Bose–Bose mixture on the simple cubic lattice at filling 1/2 + 1/2

Each site of the infinite simple cubic lattice holds any number of bosons a and b, with n = n_a + n_b. A site has 6 neighbours.
H = −Σ_⟨ij⟩ K_ij + Σ u_i, with K_ij = a_i†a_j + ¼b_i†b_j + h.c. and u = 8n_a(n_a − 1) + 8n_b(n_b − 1) + 4n_a n_b.
Bound e, the lowest energy per site at mean density ⟨n_a⟩ = 1/2 and ⟨n_b⟩ = 1/2.

Bounds and percentage ranges are rounded outwards (lower ends down, upper ends up). Gaps and other percentages come from the printed numbers.

Anderson's bound writes H as a sum of overlapping cluster Hamiltonians h, each at least its lowest level. A chemical potential handles the density: replacing u by v = u + 0.4n_a − 0.3n_b shifts e by 0.05. Each h conserves N = Σ n, so small N can be diagonalized (levels at or near the minimum are rounded down, to certified floors). For the tail of large N, h is bounded by a sum of one-site floors, since K_ij ≤ κ_i + κ_j with κ = n_a + ¼n_b, and minimizing over the composition gives u ≥ 5n² − 8n. Of the coefficients of n_a and n_b, the lower is used for n.
A bond has h = −K₁₂ + (1/6)(v₁ + v₂). On |a, b⟩, |ab, 0⟩ (symmetrized) it is [1/60, −5/4; −5/4, 41/60]. For N = 0…4 the lowest levels, with their (N_a, N_b), are 0, −0.933 (1, 0), −0.9437 (1, 1), −0.594 (2, 1), 0.204 (2, 2). For whole n the floor is (5/6)n² − (34/15)n ≥ 2n − 5.3 on each end, so h ≥ 2N − 10.6, which is at least −0.6 from N = 5 on. So e ≥ −0.05 + 3 × (−0.9437) ≥ −2.882.

Trial states bound e from above. The best Gutzwiller product of one-site states that was found has probabilities P(0), P(1), … ≈ 0.207, 0.595, 0.190, 0.008, <0.001, … with |⟨a⟩| = 0.63 and |⟨b⟩| = 0.53. From its unrounded amplitudes, on-site energy 1.2344 and hopping −2.8242 give e ≤ −1.589. Products of clusters of 2 sites, holding 1/6 of the bonds, give −1.601. Those of 3 sites, holding 2/9 of the bonds, give −1.605.

In the table, a cluster's bonds first have equal weights within a class, each with its share of its ends. Then each u, n_a, n_b and bond gets its own weight. The chemical potential is optimized for every entry. Sectors up to the listed N are certified one by one, on symmetric states, which hold the lowest level by Perron–Frobenius. Gaps from the reweighted bounds to −1.605 are relative to T = 2.83, the size of the hopping energy in the cluster product.
clusters | sites | N ≤ | states in the largest sector | e ≥ (equal) | e ≥ (reweighted) | gap | seconds
bonds | 2 | 18 | 50 | −2.882 | −2.882 | 45% | 0.9
pairs of adjacent bonds | 3 | 8 | 117 | −2.297 | −2.285 | 24% | 0.7
4-rings | 4 | 10 | 428 | −2.194 | −2.194 | 21% | 1

At the optimum the 4-site cluster has N = 4, and P(n) ≈ 0.194, 0.616, 0.185, 0.005, <0.001, …, against 0.206, 0.596, 0.190, 0.008, <0.001, … in the cluster product. Thus −2.194 ≤ e ≤ −1.605, and the Gutzwiller bound is too high by 0.56% to 22% of T.

With the hopping scaled by s, using reweighted 4-rings:
s | e ≥ | Gutzwiller e ≤
1/4 | −0.189 | −0.0004
1/2 | −0.716 | −0.336
3/4 | −1.418 | −0.915
5/4 | −3.008 | −2.319
3/2 | −3.847 | −3.084
2 | −5.568 | −4.685
As e is concave in s, the true hopping energy at s = 1 is at least (−5.568 + 1.605)/1 = −3.963 and at most (−1.605 + 0.189)/0.75 = −1.888.